Li²⁺ in a hemisphere with a Robin wall: local-energy bounds

In atomic units, H = −½∇² − 3/r acts in the 3D continuum region r < 3, z > 0, with ∂ψ/∂r = −0.25ψ at r = 3 and ψ = 0 on the flat part of the boundary. Bound E, the lowest level with the angular factor cos θ, from both sides. Levels are counted within that sector.

Bounds are rounded outwards (lower ones down, upper ones up). Gaps come from the printed numbers.

The angular factor is an eigenfunction of the angular Laplacian with eigenvalue −2. Put r = 3x and write the radial function as r f(x). On 0 < x < 1,
  Hf = [−x f″ − 4f′ − 18f]/(18x).
The boundary condition is f′(1) = −(7/4)f(1). If f > 0 inside, E lies between the extremes of the local energy e = Hf/f (Barta). For e to stay finite, f needs f′(0) = −(9/2)f(0) (the cusp).

For f = a₀ + a₁x + a₂x² that means 9a₀ + 2a₁ = 0 and 7a₀ + 11a₁ + 15a₂ = 0, so f = 6 − 27x + 17x². It has a zero between 0 and 1/2, since f(1/2) = −13/4, and gives no bound.

Degree 7 allows:
  f = 166 − 747x + 1684x² − 2412x³ + 2314x⁴ − 1444x⁵ + 529x⁶ − 86x⁷,
  f′ = −747 + 3368x − 7236x² + 9256x³ − 7220x⁴ + 3174x⁵ − 602x⁶,
  f″ = 3368 − 14472x + 27768x² − 28880x³ + 15870x⁴ − 3612x⁵,
  18x·Hf = −3394x + 13104x² − 21376x³ + 16108x⁴ − 2574x⁵ − 3502x⁶ + 1548x⁷,
  e = (−1697 + 6552x − 10688x² + 8054x³ − 1287x⁴ − 1751x⁵ + 774x⁶)/(1494 − 6723x + 15156x² − 21708x³ + 20826x⁴ − 12996x⁵ + 4761x⁶ − 774x⁷).
Expand both polynomials in x^j(1 − x)^(7 − j):
j | numerator | denominator | ratio
0 | −1697 | 1494 | −1.136
1 | −5327 | 3735 | −1.426
2 | −7013 | 6192 | −1.133
3 | −6501 | 5517 | −1.178
4 | −4306 | 3384 | −1.272
5 | −1525 | 1323 | −1.153
6 | −380 | 315 | −1.206
7 | −43 | 36 | −1.194
The denominators are positive, so f has no other zero and e is a weighted mean of the ratios. Rows 1 and 2, rounded outwards, prove −1.427 ≤ E ≤ −1.132. Subdivision sharpens that to −1.240 ≤ E ≤ −1.135, with e least near x = 0.29.

Degree 8 does better:
  f = 170 − 765x + 1740x² − 2594x³ + 2750x⁴ − 2082x⁵ + 1073x⁶ − 336x⁷ + 48x⁸,
  f′ = −765 + 3480x − 7782x² + 11000x³ − 10410x⁴ + 6438x⁵ − 2352x⁶ + 384x⁷,
  f″ = 3480 − 15564x + 33000x² − 41640x³ + 32190x⁴ − 14112x⁵ + 2688x⁶,
  18x·Hf = −3630x + 15372x² − 30308x³ + 33780x⁴ − 20466x⁵ + 4206x⁶ + 1824x⁷ − 864x⁸,
  e = (−1815 + 7686x − 15154x² + 16890x³ − 10233x⁴ + 2103x⁵ + 912x⁶ − 432x⁷)/(1530 − 6885x + 15660x² − 23346x³ + 24750x⁴ − 18738x⁵ + 9657x⁶ − 3024x⁷ + 432x⁸).
Expand both polynomials in x^j(1 − x)^(8 − j):
j | numerator | denominator | ratio
0 | −1815 | 1530 | −1.1863
1 | −6834 | 5355 | −1.2762
2 | −12172 | 10305 | −1.1812
3 | −14268 | 11709 | −1.2185
4 | −11133 | 9045 | −1.2308
5 | −5639 | 4707 | −1.1980
6 | −2001 | 1638 | −1.2216
7 | −423 | 351 | −1.2051
8 | −43 | 36 | −1.1944
Rows 1 and 2, rounded outwards, prove −1.2762 ≤ E ≤ −1.1811. Subdivision sharpens that to −1.2210 ≤ E ≤ −1.1862, with e least near x = 0.26.

The next level in the sector is Δ ≈ 1.00 higher. Polynomials fitted to flatten e about a numerical solution's energy, checked exactly, give:
degree | lower | upper | gap/Δ | seconds
4 | −2.2 | −0.4 | 1.8 | 0.006
6 | −1.28 | −1.15 | 0.13 | 0.009
8 | −1.2152 | −1.2120 | 0.0032 | 0.01
10 | −1.213641 | −1.213587 | 5.4e-5 | 0.02
13 | −1.213614168 | −1.213614110 | 5.8e-8 | 0.03

At E ≈ −1.2136 the eigenfunction's series begins 1 − 4.5x + 10.3x² − 15.7x³ + 18.1x⁴ − 16.8x⁵, and f/170 begins 1 − 4.5x + 10.2x² − 15.3x³ + 16.2x⁴ − 12.2x⁵. The printed f of degree 8 has ⟨r⟩ ≈ 1.759, against 1.752 for the eigenfunction (both uncertified). Its bounds are 0.035 Δ apart, while its mean energy is only 3.0e-5 Δ above E (from unrounded values).

The sector's lowest level of H + gr² is concave in g, with slope ⟨r²⟩. Local-energy bounds put it above −1.210107 at g = 0.001, above −1.217134 at g = −0.001 and below −1.213614 at g = 0. The two chords give 3.507 ≤ ⟨r²⟩ ≤ 3.520.